Moment hierarchy for the spin-1/2 Heisenberg model on a bond-depleted diamond lattice, J = (0.6, 0.8, 1)

Spins 1/2 sit on an infinite diamond lattice with 1/8 of its bonds removed. Its 3D cell has eight sites (A1 to A4, B1 to B4), and B3(0,0,−1) is B3 shifted by (0,0,−1) cells. Each cell's 14 bonds form three symmetry classes:
class 1, J₁ = 0.6: A1–B1, A1–B3(0,0,−1), A2–B2(0,0,−1), A2–B4, A3–B1, A3–B3, A4–B2, A4–B4 (making chains)
class 2, J₂ = 0.8: B1–B4(0,−1,0), B2–B3(−1,1,0) (making dimers)
class 3, J₃ = 1: A1–A2, A1–A2(1,0,0), A3–A4, A3–A4(1,0,0) (making chains)
H = Σ J Sᵢ·Sⱼ counts each bond once, with ħ = 1. Bound the ground-state energy per site, e.

Bounds and proved ranges are rounded outwards (lower ends down, upper ends up), and a tiny safety margin can shift even round values. Gaps and percentages come from the printed numbers.

Let c₁, c₂, c₃ be the means of ⟨S·S⟩ over each class. Then e = 0.6 c₁ + 0.2 c₂ + 0.5 c₃. Squares give a first bound. Their four-spin terms cancel by S×S = iS, and an unbonded pair is given its extreme S·S.
Let S be A1's spin, and L₁ the sum over B1, B3(0,0,−1) and L₃ the sum over A2, A2(1,0,0). For U = −2.51 S − 0.32 L₁ − 0.5 L₃ + iS×(0.63 L₁ + L₃) and V = 1.26 + S·(0.63 L₁ + L₃),
  0 ≤ U†·U + V² = 6.312675 + 5.5565 S·L₁ + 8.05 S·L₃ + 0.400075 L₁² + 1.265 L₁·L₃ + L₃².
On average S·L₁ = 2c₁, S·L₃ = 2c₃, L₁² ≤ 2, L₁·L₃ ≤ 1 and L₃² ≤ 2, so 11.113 c₁ + 16.1 c₃ ≥ −10.377825.
Let S be B1's spin, and L₁ the sum over A1, A3 and L₂ the spin of B4(0,−1,0). For U = −1.85 S − 0.27 L₁ − 0.5 L₂ + iS×(0.54 L₁ + L₂) and V = 0.93 + S·(0.54 L₁ + L₂),
  0 ≤ U†·U + V² = 3.431775 + 3.4182 S·L₁ + 5.41 S·L₂ + 0.2916 L₁² + 1.08 L₁·L₂ + L₂².
On average S·L₁ = 2c₁, S·L₂ = c₂, L₁² ≤ 2, L₁·L₂ ≤ 0.5 and L₂² = 0.75, so 6.8364 c₁ + 5.41 c₂ ≥ −5.304975.
Multiplying by 0.03106 and 0.03697 and adding gives e ≥ −0.51847 + R, with the remainder R = 0.00209 c₁ − 0.000008 c₂ − 0.00007 c₃ (rounded away from zero). Since c₁ ≥ −3/4, c₂ ≤ 1/4 and c₃ ≤ 1/4, R ≥ −0.00159. So e ≥ −0.5201.

Any state bounds e from above. These repeat a unit along the given cell vectors, perhaps with commuting or disjoint gates on top, so that interval arithmetic can evaluate them on the infinite lattice.
optimized unit | repeated by | e ≤
eight unentangled spins | (1,0,0) (0,1,0) (0,0,1) | −0.325 + 10⁻⁶
eight spins with 14 commuting gates exp(−iθSᶻSᶻ), one a bond, in local axes | (1,0,0) (0,1,0) (0,0,1) | −0.4348
one 16-site cluster | (2,0,0) (1,0,−1) (0,1,0) | −0.4120
one 16-site cluster joined by four 4-site gates | (2,0,0) (1,0,−1) (0,1,0) | −0.4405

The matrix ⟨P†Q⟩ over any list of operators is positive semidefinite in every state. A ground state averaged over symmetries keeps its energy, so entries can be equated under translations and 8 point operations, and many vanish or coincide by spin symmetries and time reversal. Optimizing over the remaining entries, or moments, is a semidefinite program, whose dual certificate is verified in interval arithmetic. Lists are centred on A1 and B1, with 1 included, and reach is the sum of an operator's sites' distances from the centre, in bonds. For example, with A1, B1, A2 as sites 0 to 2, the matrix's real part, summed over components, includes
P \ Q | S₀ | S₁ | S₂ | iS₀×S₁ | iS₀×S₂
S₀ | 3/4 | c₁ | c₃ | −c₁ | −c₃
S₁ | c₁ | 3/4 | ⟨S₁·S₂⟩ | c₁ | 0
S₂ | c₃ | ⟨S₁·S₂⟩ | 3/4 | 0 | c₃
iS₀×S₁ | −c₁ | c₁ | 0 | 3/8 − (1/2)c₁ | (1/2)⟨S₁·S₂⟩
iS₀×S₂ | −c₃ | 0 | c₃ | (1/2)⟨S₁·S₂⟩ | 3/8 − (1/2)c₃

rung | operators added (how many at each centre) | moments | e ≥ | relative gap to −0.4405 | uncertified c₁, c₂, c₃ | seconds
1 | Sᵢ to reach 1 (5+4) | 9 | −0.9751 | 121% | −0.75, −0.75, −0.75 | <0.1
2 | Sᵢ to reach 3 (35+32) | 134 | −0.9751 | 121% | −0.75, −0.75, −0.75 | <0.1
3 | Sᵢ·Sⱼ on bonds to reach 3 (14+11) | 181 | −0.6654 | 51% | −0.48, −0.60, −0.52 | <0.1
4 | Sᵢ×Sⱼ on bonds to reach 5 (38+33) | 597 | −0.4817 | 9.4% | −0.31, −0.52, −0.39 | 0.3
5 | rank-2 SᵢSⱼ on bonds to reach 3 (14+11) | 597 | −0.4817 | 9.4% | −0.31, −0.52, −0.39 | 0.3
6 | products of spins two steps apart to reach 2 (48+33) | 1234 | −0.4742 | 7.7% | −0.30, −0.52, −0.39 | 0.9
7 | three-spin products to reach 2 (24+12) | 1339 | −0.4723 | 7.2% | −0.29, −0.52, −0.38 | 1
8 | Sᵢ to reach 4 (73+68); Sᵢ·Sⱼ on bonds to reach 5 (38+33); Sᵢ×Sⱼ on bonds to reach 7 (84+81); rank-2 SᵢSⱼ on bonds to reach 5 (38+33); three-spin products to reach 3 (64+44) | 4201 | −0.4659 | 5.8% | −0.29, −0.52, −0.38 | 32
Rank 2 is the symmetric traceless part of the tensor product, and pairs two steps apart get all three products. Three-spin products live on connected triples, as Sᵢ(Sⱼ·Sₖ) and Sᵢ·(Sⱼ×Sₖ). The levels of a two-arm star require 2c₃ ≥ −1, but rungs 1, 2 and 3 have −1.50, −1.50 and −1.04. Rung 4 has −0.78.

Starting from rung 7's −0.4723, each group of operators is either dropped or extended by one shell, and the extensions' gains were used to choose rung 8:
operators | e ≥ if dropped | next reach (how many) | moments | e ≥ if extended
Sᵢ | −0.4875 | 4 (73+68) | 2008 | −0.4706
Sᵢ·Sⱼ on bonds | −0.4723 | 5 (38+33) | 1674 | −0.4723
Sᵢ×Sⱼ on bonds | −0.4886 | 7 (84+81) | 2643 | −0.4688
rank-2 SᵢSⱼ on bonds | −0.4723 | 5 (38+33) | 1674 | −0.4723
products of spins two steps apart | −0.4753 | not run | – | –
three-spin products | −0.4742 | 3 (64+44) | 1669 | −0.4703
Dropping Sᵢ×Sⱼ on bonds costs most, 0.0163 or 51% of that rung's gap. Of the extensions that were run, that of Sᵢ×Sⱼ on bonds gains most, 0.0035 or 11% of that rung's gap. Adding Sᵢ·Sⱼ on bonds gained 0.3097 at first, but none of that is lost by dropping them now.

Rung 8 raises the −0.5201 worked out above to −0.4659, with a separate certificate that isn't printed. So −0.4659 ≤ e ≤ −0.4405, which is 0.1155 to 0.1409 below the unentangled state's −0.325. Quantum Monte Carlo on 1536 sites at temperature 1/40 gives an uncertified −0.4484 ± 0.0001, 69% of the way from the lower bound to the upper. Minimizing and maximizing a mean under rung 7 and e ≤ −0.4405 bounds it too.
symmetry-averaged mean | rung 8, uncertified | best trial state | proved range
c₁ | −0.286 | −0.258 | −0.409 to −0.124
c₂ | −0.519 | −0.501 | −0.706 to −0.237
c₃ | −0.381 | −0.371 | −0.453 to −0.252
S·S on A1–A3 (2 steps) | 0.168 | not run | −0.098 to 0.248
S·S on A1–B4 (2 steps) | 0.172 | not run | 0.017 to 0.242
S·S on A1–A4 (3 steps) | −0.164 | not run | −0.382 to 0.153
S·S on A1–A2(0,−1,0) (3 steps) | −0.162 | not run | not run
S·S on A1–B2(0,−1,−1) (4 steps) | 0.152 | not run | not run

At other values of J₁, rung 7 and a state with commuting gates, its repeating unit and angles chosen afresh for each row, give these bounds, beside the rung's uncertified means:
J₁ | e ≥ | e ≤ | relative gap | c₁ | c₂ | c₃ | S·S on A1–A3
0 | −0.3808 | −0.3522 | 8.1% | 0.00 | −0.75 | −0.46 | −0.0002
0.2 | −0.3911 | −0.3603 | 8.5% | −0.10 | −0.72 | −0.45 | 0.11
0.4 | −0.4215 | −0.3881 | 8.6% | −0.21 | −0.63 | −0.43 | 0.15
0.8 | −0.5366 | −0.4938 | 8.7% | −0.34 | −0.44 | −0.34 | 0.19
1 | −0.6089 | −0.5600 | 8.7% | −0.38 | −0.38 | −0.31 | 0.19
1.4 | −0.7672 | −0.7037 | 9.0% | −0.41 | −0.30 | −0.26 | 0.20